Three lower bounds compared for a well between two plateaus

A particle on the line has H = −d²/dx² + V with V = −4 tanh³x + 12 tanh²x (ħ²/2m = 1). E₀ is its lowest energy. Bound E₀ by a solvable potential, by a factorization and by Temple's inequality.

Bounds are rounded outwards (lower ones down, upper ones up), and energy variances are rounded up. Gaps, percentages and ratios of misses come from the rounded numbers as printed.

Put t = tanh x ∈ (−1, 1), so that t′ = 1 − t² and V = 12t² − 4t³, which tends to 16 on the left and 8 on the right.

The Rosen–Morse potential V₀ = 204t²/25 − 12t/25 has levels eₙ = 204/25 − (12/5 − n)² − (36/625)/(12/5 − n)² while 12/5 − n > √6/5, and a continuum from 192/25. Since
  V − V₀ + 1/40 = −4t³ + 96t²/25 + 12t/25 + 1/40 = (t + 1/20)²(613/148 − 4t) + (363/3700)(t + 17/44)² ≥ 0
min–max gives E₀ ≥ 239/100 − 1/40 = 473/200.

For real W(x), integrating ‖ψ′ + Wψ‖² by parts gives H = A†A + U, with A = d/dx + W and U = V + W′ − W². As A†A ≥ 0, E₀ ≥ inf U, and a number lies under U if the difference can be written with no negative term. With W = bt³ + at, U = −b²t⁶ − (2ab + 3b)t⁴ − 4t³ + (−a² − a + 3b + 12)t² + a, and inf U is largest near a = 2.63 and b = −0.409. For W = 13t/5 − 2t³/5,
  W′ = 6t⁴/5 − 19t²/5 + 13/5 and W² = 4t⁶/25 − 52t⁴/25 + 169t²/25
  U = −4t⁶/25 + 82t⁴/25 − 4t³ + 36t²/25 + 13/5
  U − 13/5 = −4t⁶/25 + 82t⁴/25 − 4t³ + 36t²/25 = (25/9)t²(t − 18/25)² + (4/25)t⁴(t + 1)(1 − t) + 77t⁴/225 ≥ 0
so E₀ ≥ 13/5 = 2.6.

Let E₁ be the bottom of the rest of the spectrum. The Rosen–Morse potential V₀ = 12t² − 3t has levels eₙ = 12 − (3 − n)² − (9/4)/(3 − n)² while 3 − n > √6/2, and a continuum from 9. Since
  V − V₀ + 1 = −4t³ + 3t + 1 = 4(1 − t)(t + 1/2)² ≥ 0
min–max gives E₁ ≥ 119/16 − 1 = 103/16 > 19/3. If E₁ ≥ ρ, then (H − E₀)(H − ρ) ≥ 0, so a state of mean energy η < ρ and variance σ² gives Temple's bounds η − σ²/(ρ − η) ≤ E₀ ≤ η.

For ψ = φ = e^(x/4) sech³x, (H − 47/16)ψ = (3t/2 − 4t³)φ. Averaging over the normalized φ², (n + 6)⟨tⁿ⁺¹⟩ = n⟨tⁿ⁻¹⟩ + (1/2)⟨tⁿ⟩, so ⟨t⟩ = 1/12, ⟨t²⟩ = 25/168, ⟨t³⟩ = 27/896, ⟨t⁴⟩ = 827/16128 and ⟨t⁶⟩ = 1031/43008. Then
  (ψ, (H − 47/16)ψ) = ⟨−4t³ + 3t/2⟩ = −27/224 + 1/8 = 1/224
  ‖(H − 47/16)ψ‖² = ⟨16t⁶ − 12t⁴ + 9t²/4⟩ = 1031/2688 − 827/1344 + 75/224 = 277/2688
so η = 47/16 + 1/224 = 659/224 and σ² = 277/2688 − (1/224)² < 0.104. Thus E₀ ≥ 659/224 − 0.104/(19/3 − 659/224) > 2.911.

So 2.911 ≤ E₀ ≤ 2.942, a gap of 1.1% of the zero-point energy. Numerically (uncertified) E₀ ≈ 2.9331. On the same scale the lower bounds 2.365, 2.600 and 2.911 miss it by 19%, 11% and 0.75%, and the upper by 0.30%. Here Temple's inequality comes 0.3331/0.0221 ≈ 15 times closer than the factorization.